Sharing out the kinetic energy in H₁₄¹³⁺ as a bicapped hexagonal antiprism

Nuclei 1–6 (charge 1) are at height z = 0.3, 0.5 from the z axis, at azimuths 0°, 60°, …, 300°; nuclei 7–12 (charge 1) are at height z = −0.3, 0.5 from the z axis, at azimuths 30°, 90°, …, 330°; nucleus 13 (charge 1) is at (0,0,0.6); nucleus 14 (charge 1) is at (0,0,−0.6). They are held fixed. An electron in ℝ³, at distances r₁, …, r₁₄ from them, has H = −½Δ − 1/r₁ − … − 1/r₁₄ in atomic units. How well do fragments of fewer than 14 nuclei bound its ground energy E from below?

Bounds are rounded outwards (lower ones down, upper ones up). Gaps, and the percentages of them closed, come from the printed bounds.

The point group D₆d makes the sites within {1–12} and {13,14} equivalent. The distances are
site | to 1–12 | to 13,14
1 | 0.5 (×2), 0.653 (×2), 0.866 (×2), 0.927 (×2), 1, 1.14 (×2) | 0.583, 1.03
13 | 0.583 (×6), 1.03 (×6) | 1.2

If H is an average of Hamiltonians with charges on fewer sites, E is at least the average of their ground energies, since H's ground state is a trial state for each of these fragments. If each fragment's weight is shared among its images under D₆d, it's enough to match the total charges 12 on {1–12} and 2 on {13,14}. Single atoms do best with charge 14 each and the weights 6/7 and 1/7, which gives E ≥ −98. For more sites, a search with linear programs picks weights, and charges in steps of 1. Beyond pairs it skips some sets of sites, favouring the most spread out. Pairs are certified in spheroidal coordinates, larger fragments by Birman–Schwinger.

With nearest-neighbour pairs:
−½Δ − 7/r₁ − 7/r₂ (sites 0.5 apart) ≥ −41.49, weight 5/7
−½Δ − 7/r₁ − 7/r₁₃ (sites 0.583 apart) ≥ −38.66, weight 2/7
The charges add up: (5/7)(14) + (2/7)(7) = 12 on {1–12}; (2/7)(7) = 2 on {13,14}. So E ≥ −(5/7)(41.49) − (2/7)(38.66) ≥ −40.69.

With all pairs:
−½Δ − 7/r₁ − 7/r₉ (sites 1.14 apart) ≥ −30.79, weight 6/7
−½Δ − 7/r₁₃ − 7/r₁₄ (sites 1.2 apart) ≥ −30.43, weight 1/7
The charges add up: (6/7)(14) = 12 on {1–12}; (1/7)(14) = 2 on {13,14}. So E ≥ −(6/7)(30.79) − (1/7)(30.43) ≥ −30.74.

With triples:
−½Δ − 4/r₁ − 4/r₃ − 4/r₁₀ (sites 0.866, 1.14, 0.927 apart) ≥ −18.12, weight 1/3
−½Δ − 5/r₁ − 5/r₄ − 5/r₈ (sites 1, 0.927, 0.927 apart) ≥ −24.68, weight 4/15
−½Δ − 5/r₁ − 5/r₄ − 5/r₁₄ (sites 1, 1.03, 1.03 apart) ≥ −23.65, weight 2/5
The charges add up: (1/3)(12) + (4/15)(15) + (2/5)(10) = 12 on {1–12}; (2/5)(5) = 2 on {13,14}. So E ≥ −(1/3)(18.12) − (4/15)(24.68) − (2/5)(23.65) ≥ −22.09.

With quadruples:
−½Δ − 3/r₁ − 3/r₃ − 3/r₅ − 4/r₁₄ (sites 0.866, 0.866, 1.03, 0.866, 1.03, 1.03 apart) ≥ −18.11, weight 1/2
−½Δ − 3/r₁ − 3/r₄ − 3/r₈ − 3/r₁₁ (sites 1, 0.927, 0.927, 0.927, 0.927, 1 apart) ≥ −16.27, weight 1/8
−½Δ − 4/r₁ − 4/r₄ − 4/r₈ − 4/r₁₁ ≥ −23.32, weight 3/8
The charges add up: (1/2)(9) + (1/8)(12) + (3/8)(16) = 12 on {1–12}; (1/2)(4) = 2 on {13,14}. So E ≥ −(1/2)(18.11) − (1/8)(16.27) − (3/8)(23.32) ≥ −19.84.

All 14 nuclei together, with 17 Sturmian shells each, give −18.7206 ≤ E ≤ −18.7187 in 5.8 s. Gaps are measured from −18.7187.
fragments | site sets tried | lower | gap/(−E) | previous gap closed | added time
atoms | 2 | −98 | 424% | – | –
nearest-neighbour pairs | 2 | −40.69 | 117% | 72% | 0.1 s
all pairs | 9 | −30.74 | 64% | 45% | 0.3 s
triples | 5 | −22.09 | 18% | 72% | 10 s
quadruples | 9 | −19.84 | 6.0% | 67% | 15 s

By weight, the chosen pairs are 1.15 apart, against 0.831 over all 91 pairs. Searching again without one pair and its equivalents takes −30.74 to −31.59 for {1,9} and −31.01 for {13,14}. The pair bound lets each fragment choose its own state, with these uncertified moments:
state | ⟨−½Δ⟩ | ⟨1/r⟩ at 1–12 | ⟨1/r⟩ at 13,14
{1,9}, charges 7, 7 | 23.8 | 3.90 | –
{13,14}, charges 7, 7 | 24.0 | – | 3.89
all 14 | 3.5 | 1.59 | 1.58
On average they pay 23.8 of kinetic energy for 54.5 of attraction, where the real state pays 3.5 for 22.2.